H in a magnetic field of 2 and in a cavity of radius 1.5, m = −1: finding a lower bound with a short, complete proof

An electron moves at distance r from a charge 1 fixed at the origin, and at distance ρ from the z axis. A magnetic field of strength 2 is parallel to z. In the symmetric gauge, and with spin left out, it adds 2²/8 times the squared distance from the axis, and 2/2 times the angular momentum about it. A hard wall confines it to r ≤ 1.5. E is the lowest level with angular momentum −1 about the z axis. In atomic units
  H = −∇²/2 + V, with V = −1/r − 1 + ρ²/2.
A large variational calculation gives a computed E, which guides the searches but is not used in the proofs. The task is to prove a lower bound without a basis set, and to find an upper bound.

The configurations are 0 ≤ ρ ≤ r ≤ 1.5. The lowest state is unique and has no nodes beyond those that its symmetry forces, so it is χ times a function of r and ρ, where χ = x − iy. As ∇²χ = 0, ∇²(χf) = χΔf, where Δf = ∇²f + 2∇χ·∇f/χ. Then
  |∇r|² = 1, |∇ρ|² = 1, ∇r·∇ρ = ρ/r, Δr = 4/r, Δρ = 3/ρ.

The local energy of φ = χ exp(−S) is
  W = Hφ/φ = V + ΔS/2 − |∇S|²/2.
For any state ψ of this form, integration by parts gives ⟨ψ|H − W|ψ⟩ = ∫|∇ψ − ψ∇φ/φ|²/2 ≥ 0, so E ≥ inf W (Barta's inequality). Here S must be finite inside the region. It may have cusps, but no kink across a surface, which would add a delta function to W. To be checked by hand, the proof must be short, so allow at most 30 terms in the numerator of W minus a constant, as one fraction in r and ρ. Limits are for ε → 0⁺. Proved bounds are rounded outwards.

A beam search adds simple terms to S one at a time, within that limit, with constants sized from the variational calculation. At each step it keeps up to three forms of S, judged by their gap to the computed E and the length of the numerator, and in all it tries about 80. The steps below retrace the start of the winning form, and show in hindsight that all but the last fall short of the final bound. Each new term is compared with others that are picked afterwards, from those that do clearly worse, or from the best few of those that are too long for the search.

Start with S = αr + β ln(2.25 − r²), for which
  W = (2α − 1)/r − 1 + ρ²/2 − 5β/(2.25 − r²) − 2βr²/(2.25 − r²)² − (α − 2βr/(2.25 − r²))²/2.
A search over simple configurations finds a few that bound inf W from above.
  At r = 1.5 − ε, ρ = 0 (at the wall, along the axis), ε²W tends to C₁ = −β²/2 − β/2, which must not be negative.
  At r = 0.5, ρ = 0 (along the axis), W is W₁ = −α²/2 + αβ/2 − β²/8 + 4α − 21β/8 − 3.
  At r = 1, ρ = 0 (along the axis), W is W₂ = −α²/2 + 8αβ/5 − 32β²/25 + 2α − 132β/25 − 2.
So inf W ≤ W₁/5 + 4W₂/5 + 3C₁ = −α²/2 + 69αβ/50 − 2549β²/1000 + 12α/5 − 6249β/1000 − 11/5, which is concave. Whatever the coefficients, that is at most 2.04.

Some candidates for a term γf, with all the coefficients optimized (computed):
  f | terms in the numerator | best γ | inf W
  ρ² | 12 | 0.10 | 2.22
  ρ³/(0.5 + r)² | 54 | no gain (meaning under about 1% of what is left to gain)
  ρ | 17 | 0.15 | 2.12
  ln(0.5 + r²) | 15 | −1.4 | 2.05
Another candidate within the limit, rρ²/(1 + r), does better at this step. But the winning form has f = ρ², for which Δf = 8, so that S = αr + β ln(2.25 − r²) + γρ².
The winning form has two more terms, ln(2 + r) and rρ², which raise inf W to about 2.457 (computed). But no short proof is found beyond this step, so stop here.
This step's optimum has α ≈ 0.961, β ≈ −1.00 and γ ≈ 0.0998. To leave room to round the coefficients, aim for E ≥ 2.2. The best bound proved along the way is E ≥ 2.36, with S = 2r − ln(2.25 − r²) + ρ²/10 − 3 ln(2 + r), but its proof is not short enough to check by hand.

Round the coefficients to fractions one at a time, optimizing the rest again. Repeat with larger denominators, and keep the shortest proof found. With S = 5r/6 − ln(2.25 − r²) + ρ²/6,
  ∂S/∂r = 5/6 + 2r/(2.25 − r²) = (45 + 48r − 20r²)/(6(9 − 4r²))
  ∂S/∂ρ = ρ/3
  ΔS = 10/(3r) + 4/3 + 10/(2.25 − r²) + 4r²/(2.25 − r²)²
Multiply W − 2.2 by D = 360r(9 − 4r²)², which is positive, one part at a time:
  D(V − 2.2) = −29160 − 93312r + 25920r² + 82944r³ + 14580rρ² − 5760r⁴ − 18432r⁵ − 12960r³ρ² + 2880r⁵ρ²
  DΔS/2 = 48600 + 84240r − 43200r² − 34560r³ + 9600r⁴ + 3840r⁵
  D|∇S|²/2 = 5r(45 + 48r − 20r²)² + 20ρ²(45 + 48r − 20r²)(9 − 4r²) + 20rρ²(9 − 4r²)²
    = 10125r + 21600r² + 8100ρ² + 2520r³ + 10260rρ² − 9600r⁴ − 7200r²ρ² + 2000r⁵ − 5280r³ρ² + 1600r⁴ρ² + 320r⁵ρ²
  N = D(W − 2.2) = 19440 − 19197r − 38880r² − 8100ρ² + 45864r³ + 4320rρ² + 13440r⁴ + 7200r²ρ² − 16592r⁵ − 7680r³ρ² − 1600r⁴ρ² + 2560r⁵ρ²
Put r = 3v/2 and ρ = 3vw/2, with 0 ≤ v ≤ 1 and 0 ≤ w ≤ 1. Then
  2N = 38880 − 57591v − 174960v² + 309582v³ + 136080v⁴ − 36450v²w² − 251991v⁵ + 29160v³w² + 72900v⁴w² − 116640v⁵w² − 36450v⁶w² + 87480v⁷w²
    = 200(1 − 3v²)²(1 − v)²(50 + 8v + 24w² + 25vw²) + 15500(1 − 3v²)²(1 − v) + 680v(1 − v)(4 − 7v)² + 4820(1 − v²)(4 − 7v)²/9 + (1 − v)(1 − w²)(43300 + 2081v + 24360v² + 54000v³ + 68229v⁴ + 475470v⁵ + 382320v⁶)/9 + (1 − v)²(461v² + 100w² + 381vw² + 47790v⁴ + 891v²w² + 252720v⁵ + 81v³w²)/9
In the final forms, every term is a product of squares and of factors that are nonnegative in the allowed ranges, so W ≥ 2.2 everywhere, and E ≥ 2.2.

For an upper bound, try ψ = χP, with P equal to (2.25 − r²) times a polynomial. With the parameters optimized (computed), a constant polynomial gives 3.315.
For one more term in it, eight candidates are tried. The best, and a few of those that do clearly worse, would give:
  r: 2.558
  rρ²: 2.764
  r² − ρ²: 3.212
  r⁴: 2.760
  ρ⁴: 2.884
Keep r.

Take S = 0 and P = (11 − 6r)(2.25 − r²). By the variational principle E ≤ ⟨WP² + |∇P|²/2⟩/⟨P²⟩, where ⟨X⟩ is the mean of X with weight |χ|². Here
  W = V + ΔS/2 − |∇S|²/2 = −1/r − 1 + ρ²/2
  P² = 9801/16 − 2673r/4 − 1449r²/4 + 594r³ − 41r⁴ − 132r⁵ + 36r⁶
  |∇P|²/2 = 729/8 + 297r − r² − 396r³ + 162r⁴
Averaged over directions with weight |χ|², ρ² → 4r²/5. The radial integral has the weight r⁴, with r from 0 to 1.5. Every integrand is then a polynomial.
With the exact means, ⟨P²⟩ = 6309/352 and ⟨WP² + |∇P|²/2⟩ ≈ 45.857, which proves E ≤ 2.559.

Together, 2.2 ≤ E ≤ 2.559, a window of 0.359.